An infinite buckled honeycomb sheet of PbC, with a cell of 6.7 bohr and model ions

The sheet has two axes of 6.7 bohr at 120°, and each cell holds Pb at (1/3, 2/3, 0.65) and C at (2/3, 1/3, −0.65), given as two fractions of those axes and a height z in bohr. The atoms are clamped model ions, with Z = 4, r_c = 1.15 for Pb, and Z = 4, r_c = 0.74 for C. They repel as point charges, and attract an electron by −Z[erf(2r/r_c + 2) + erf(2r/r_c − 2)]/2r. Electrons, N = 8 per cell, move in all of three-dimensional space with kinetic energy p²/2 and repulsion 1/r (atomic units). Bound the ground-state energy per cell, e, in the limit of large periodic supercells. Then do the same for a second geometry (checkerboard sheet), with N = 8. That sheet has two perpendicular axes of 6 bohr, and each cell holds Pb at (0, 0, 0) and C at (1/2, 1/2, 0), given as two fractions of those axes and a height z in bohr.

Bounds are rounded outwards (lower ones down, upper ones up). Gaps, percentages and bounds on energy differences come from the printed numbers.

From below. Replace the repulsion by erf(r/s)/r with s = 1.7, which is smaller and has a positive Fourier transform. Its energy then lies above its tangent at any reference charge (Onsager). Neutralize each ion by Gaussian clouds ∝ exp(−r²/w²), with the charges Pb 4 (w = 2.4); C 4 (w = 1.5). The electrons become independent, and a cloud of charge q adds q erf(r/√(w² + s²))/r to its ion's potential, which makes it short-ranged:

r | 0.5 | 1 | 2 | 3 | 5
Pb | 1.1 | 0.053 | −0.64 | −0.20 | −0.013
C | 0.52 | −1.5 | −0.42 | −0.082 | −0.0015

The constants per cell are −N/(s√π) = −2.655 for the electrons' self-energy, −5.699 for the clouds', and 1.045 from the leftover repulsions Σqq′ erfc(d/√(w² + w′² + s²))/d between sites at distance d. They come from these pairs, at unrounded d:

pair | d | number per cell | energy
Pb–C | 4.081 | 3 | 0.946
Pb–Pb | 6.700 | 3 | 0.090
C–C | 6.700 | 3 | 0.004
Pb–C | 7.845 | 3 | 0.005
others | – | – | 0.0002

Neumann walls can only lower the levels, so cut space at a centred slab of thickness 13. Outside it the potential exceeds −0.0036, so nothing there lies below the Fermi level, −0.0959. Each screened ion's potential is negative from the walls on, so adding its mirror images lowers the potential inside and makes it periodic. Those bands are certified with 2006 cosine and plane waves, where a Schur complement for the others costs 0.0011, and on 121 k-points, where concavity in k costs 0.013. With both allowances they sum to at least −2.505, and the occupied ones, with all but the farthest waves' part of that complement, are:

band | near k = 0 | sampled range | electrons | energy
1 | −0.647 | −0.647 to −0.591 | 2 | −1.223
2 | −0.220 | −0.350 to −0.219 | 2 | −0.610
3 | −0.111 | −0.263 to −0.111 | 2 | −0.393
4 | −0.111 | −0.159 to −0.096 | 2 | −0.266
The energies total −2.492. Concavity, the farthest waves and rounding take off another 0.013.

From above. Take Bloch orbitals that vanish on the walls (1885 waves, periodic parts frozen around each of 36 k-points). Confining the electric field to the slab can only raise its energy (Thomson), which bounds the electrostatics by an Ewald sum over mirror images, whose cores only repel. The freezing damps exchange at separation r by no more than a factor 1 − (r/19)², and what lies beyond is negative and dropped.

trial state | kinetic | ions and Hartree ≤ | exchange ≤ | e ≤ | time
unpolarized | 3.185 | −8.722 | −2.106 | −7.64 | 26 s

The lower bound depends on the clouds as follows, each with its own s. The sums list the three constants in the order above, and gaps are relative to the trial state's exchange energy.

clouds | s | constants + bands | e ≥ | gap to −7.64, over 2.106 | time
points (w = 0) | 2.4 | −1.881 − 7.523 + 0.192 − 1.796 | −11.01 | 160% | 25 s
Pb 4 (w = 2.4); C 4 (w = 1.5) | 1.7 | −2.655 − 5.699 + 1.045 − 2.505 | −9.82 | 104% | 23 s

At fixed clouds, s trades two losses, measured here in the best trial state: the dropped repulsion erfc(r/s)/r, mirror images included, and the energy of the density's fluctuations about its mean.

s | dropped repulsion | fluctuations | constants + bands | e ≥
0.77 | 0.192 | 3.92 | −5.862 − 6.594 + 0.625 − 0.548 | −12.38
1.2 | 0.479 | 1.99 | −3.761 − 6.211 + 0.775 − 1.101 | −10.30
1.7 | 0.978 | 1.10 | −2.655 − 5.699 + 1.045 − 2.505 | −9.82
2.1 | 1.49 | 0.746 | −2.149 − 5.286 + 1.341 − 3.975 | −10.07
2.5 | 2.09 | 0.536 | −1.805 − 4.895 + 1.713 − 5.604 | −10.60

The walls can also be moved in. The spreads are the electrons' uncertified rms z.

slab | potential outside ≥ | e ≥ (Neumann) | spread | e ≤ (Dirichlet) | spread
8 | −0.14 | −9.92 | some at the floor | −7.49 | 1.39
11 | −0.018 | −9.83 | 1.49 | −7.63 | 1.52
13 | −0.0036 | −9.82 | 1.47 | −7.64 | 1.55

So −9.82 ≤ e ≤ −7.64, a gap of 0.273 per electron. Per cell it is 104% of the trial exchange energy and 29% of the upper bound's size. Narrowing the slab to 8 costs 0.10 below and 0.15 above, and there the proved floor outside, which is not sharp, limits the Fermi level. At s = 1.7 the two losses make up 44.9% and 50.5% of the gap, and the band sum's allowances 0.6%, which leaves 4.0% for the rest.

The second sheet. With s = 1.6 and the clouds Pb 4 (w = 2.4); C 2.3 (w = 1.6) + 1.7 (w = 1.5), the pair terms include 1.014 from 4 Pb–C at 4.243, 0.127 from 2 Pb–Pb at 6.000, 0.010 from 2 C–C at 6.000 and 0.005 from 2 Pb–Pb at 8.485. In a slab of 12, the floor outside is −0.0024 and the bands fill to −0.0657:

band | parity | near k = 0 | sampled range | electrons | energy
1 | even in z | −0.652 | −0.652 to −0.543 | 2 | −1.202
2 | even in z | −0.148 | −0.387 to −0.148 | 2 | −0.626
3 | even in z | −0.129 | −0.307 to −0.066 | 1.98 | −0.348
4 | odd in z | −0.192 | −0.192 to −0.016 | 1.69 | −0.215
5 | even in z | −0.050 | −0.176 to 0.074 | 0.33 | −0.043
The energies total −2.434. Concavity, the farthest waves and rounding take off another 0.022.

trial state | kinetic | ions and Hartree ≤ | exchange ≤ | e ≤ | time
unpolarized | 3.254 | −8.742 | −2.104 | −7.59 | 9 s

clouds | s | constants + bands | e ≥ | gap to −7.59, over 2.104 | time
points (w = 0) | 2.4 | −1.881 − 7.523 + 0.192 − 1.890 | −11.11 | 167% | 2 s
Pb 4 (w = 2.4); C 4 (w = 1.5) | 1.6 | −2.821 − 5.803 + 1.120 − 2.341 | −9.85 | 107% | 2 s
Pb 4 (w = 2.4); C 2.3 (w = 1.6) + 1.7 (w = 1.5) | 1.6 | −2.821 − 5.721 + 1.157 − 2.456 | −9.85 | 107% | 2 s

s | dropped repulsion | fluctuations | constants + bands | e ≥
0.72 | 0.174 | 4.31 | −6.269 − 6.498 + 0.715 − 0.620 | −12.68
1.1 | 0.420 | 2.30 | −4.103 − 6.197 + 0.858 − 1.112 | −10.56
1.6 | 0.924 | 1.24 | −2.821 − 5.721 + 1.157 − 2.456 | −9.85
2 | 1.46 | 0.831 | −2.257 − 5.325 + 1.493 − 3.971 | −10.06
2.4 | 2.11 | 0.594 | −1.881 − 4.942 + 1.921 − 5.692 | −10.60

slab | potential outside ≥ | e ≥ (Neumann) | spread | e ≤ (Dirichlet) | spread
7 | −0.14 | −10.02 | some at the floor | −7.35 | 1.24
10 | −0.014 | −9.86 | 1.43 | −7.57 | 1.40
12 | −0.0024 | −9.85 | 1.40 | −7.59 | 1.45

So −9.85 ≤ e ≤ −7.59, a gap of 0.283 per electron. Per formula unit, the second energy minus the first lies between −2.21 and 2.23, though the upper bounds alone differ by 0.05.